Stretching zero-point energy of 1-bromo-1-chloro-2,2,2-trifluoroethane

Consider the 7 bonds of 1-bromo-1-chloro-2,2,2-trifluoroethane (SMILES FC(F)(F)C(Cl)Br), leaving out all other motion: 1 is C–Br (1.952 Å, a = 1.59 Å⁻¹); 2 is C–C (1.538 Å, a = 1.79 Å⁻¹); 3 is C–F (1.339 Å, a = 2.11 Å⁻¹); 4 is C–F (1.338 Å, a = 2.11 Å⁻¹); 5 is C–F (1.330 Å, a = 2.12 Å⁻¹); 6 is C–Cl (1.776 Å, a = 1.71 Å⁻¹); 7 is C–H (1.096 Å, a = 1.96 Å⁻¹). With Δrᵢ a bond's extension and aᵢ its Morse parameter, let xᵢ = aᵢΔrᵢ ∈ ℝ, pᵢ = −i∂/∂xᵢ and yᵢ = 1 − exp(−xᵢ). Wilson's kinetic matrix and B3LYP/def2-SVP force constants, rounded and without couplings under 0.4%, give symmetric matrices g and f. In cm⁻¹, H = p·gp + y·fy, with

p·gp = 4.09p₁² + 9p₂² + 10.2(p₃² + p₄²) + 10.3p₅² + 5.52p₆² + 69.7p₇² − 2.8p₁p₂ − 2.9p₁p₆ − 2.5p₁p₇ − 3.5p₂p₃ − 3.6p₂p₄ − 4.1p₂p₅ − 3(p₂p₆ + p₆p₇) − 3.1p₂p₇ − 3.8p₃p₄ − 4(p₃p₅ + p₄p₅),
y·fy = 26400y₁² + 34100y₂² + 36300y₃² + 36500y₄² + 37500y₅² + 29000y₆² + 35900y₇² + 3100y₁y₂ + 340y₁y₃ + 530(y₁y₄ + y₃y₆) + 310y₁y₅ + 7900y₁y₆ + 620y₁y₇ + 5000(y₂y₃ + y₂y₅) + 4900y₂y₄ + 3300y₂y₆ + 350y₂y₇ + 9500(y₃y₄ + y₃y₅) + 9400y₄y₅ + 460y₄y₆ + 370y₅y₆ + 930y₆y₇.

Bound its lowest eigenvalue E. All claims are about this model, not about experiment.

Bounds, including any figure marked "at least", are rounded outwards (lower ones down, upper ones up); within lower bounds, ε and d·η/2 are rounded up. The percentages below come from the printed numbers.

Uncoupled, each bond would be a Morse oscillator with energy √(gᵢᵢfᵢᵢ) − gᵢᵢ/4, in all 327.575 + 551.736 + 605.940 + 607.614 + 618.915 + 398.720 + 1564.419 = 4674.919. Since |2gᵢⱼpᵢpⱼ| ≤ ε(gᵢᵢpᵢ² + gⱼⱼpⱼ²) for ε = |gᵢⱼ|/√(gᵢᵢgⱼⱼ), and likewise for f, paying for the cross terms leaves the shares (0.388, −0.09, 0.434, 0.429, 0.395, 0.404, 0.786) of the gᵢᵢ and (0.774, 0.677, 0.653, 0.654, 0.662, 0.766, 0.968) of the fᵢᵢ. With a share that is negative, this way of separating the bonds gives no useful bound.

Completing a square with any vector field F(x) gives p·gp ≥ div F − F·g⁻¹F. Take F = N(y − η) for a matrix N with diagonal d, so that div F = Σdᵢ(1 − yᵢ), and put η = f⁻¹d/2. What remains is a quadratic form, and

E ≥ tr N − d·η/2 whenever f − Nᵀg⁻¹N ⪰ 0.

For N = diag(180, 254.2, 436.2, 435.1, 430.6, 239.8, 1454.5) that matrix has the pivots 16200, 22900, 12600, 11900, 11100, 12600, 2.50, and E ≥ 3430.4 − 18.55. The choice N = √(gf) makes the matrix vanish. Its trace is half the sum of the harmonic frequencies 540.2, 784.2, 903.3, 1231.3, 1239.1, 1269.0, 3164.0, which before their rounding is at least 4565.54. It has d = (309.15, 523.53, 585.09, 586.68, 596.52, 383.53, 1581.04) and η = (0.00435, 0.00580, 0.00603, 0.00603, 0.00600, 0.00520, 0.0219), whose unrounded values give d·η/2 ≤ 25.82.

From above, take the product of exp(−bᵢ(1 − mᵢ)xᵢ + bᵢyᵢ), with b = (80.34, 61.55, 59.66, 59.82, 60.34, 72.48, 22.7) and means ⟨y⟩ = m = (0.00465, 0.00617, 0.00626, 0.00626, 0.00625, 0.00542, 0.0219). Its energy is 2325.87 (kinetic) + 2325.53 (variances) + 26.64 (m·fm). Ritz's method multiplies it by polynomials in y. Each distance below is to the best opposite bound, 4539.72 or 4540.24, relative to the anharmonic correction 25.82.

method | bound | distance | time
N diagonal | ≥ 3411.85 | 4370% | 30 ms
N on bonds that meet (31 entries) | ≥ 4518.6 | 84% | 50 ms
N full (49 entries) | ≥ 4539.72 | 2.0% | 20 ms
degree 0 (1 function) | ≤ 4678.1 | 536% | 50 ms
degree 2 (36 functions) | ≤ 4558.0 | 71% | 60 ms
degree 4 (330 functions) | ≤ 4542.8 | 12% | 80 ms
degree 6 (1716 functions) | ≤ 4540.57 | 3.3% | 100 ms
degree 8 (6435 functions) | ≤ 4540.24 | 2.0% | 400 ms

So 4539.72 ≤ E ≤ 4540.24 for 1-bromo-1-chloro-2,2,2-trifluoroethane, and the uncoupled value is too high by at least 130.

Forcing some entries of N to zero, and maximizing its trace again, shows what the 5 kinds of pair with the largest |NᵢⱼNⱼᵢ| are worth; the loss is the fall in the lower bound. Couplings are relative to the geometric mean of the diagonal, and the correlation of the y's is the Ritz state's.

pairs | bonds | in g | in f | correlation | loss
(2,5) | C–C, C–F | −0.213 | 0.070 | −0.142 | 99
(2,4) | C–C, C–F | −0.188 | 0.069 | −0.129 | 85
(2,3) | C–C, C–F | −0.183 | 0.071 | −0.127 | 81
(1,2) | C–Br, C–C | −0.231 | 0.052 | −0.147 | 83
(2,6) | C–C, C–Cl | −0.213 | 0.052 | −0.137 | 78

For other masses, recalculate the full N, and the Ritz value at degree 8 with b and m adapted to the new g. A deuteron on bond 7 makes g₇₇ = 37.6 and 4124.21 ≤ E ≤ 4124.75.

Gaps and ratios use the printed bounds unless stated. Intermediate decimals and uncertified values are each rounded from full precision. The final lower bound is that of the full N, kept to eight decimals.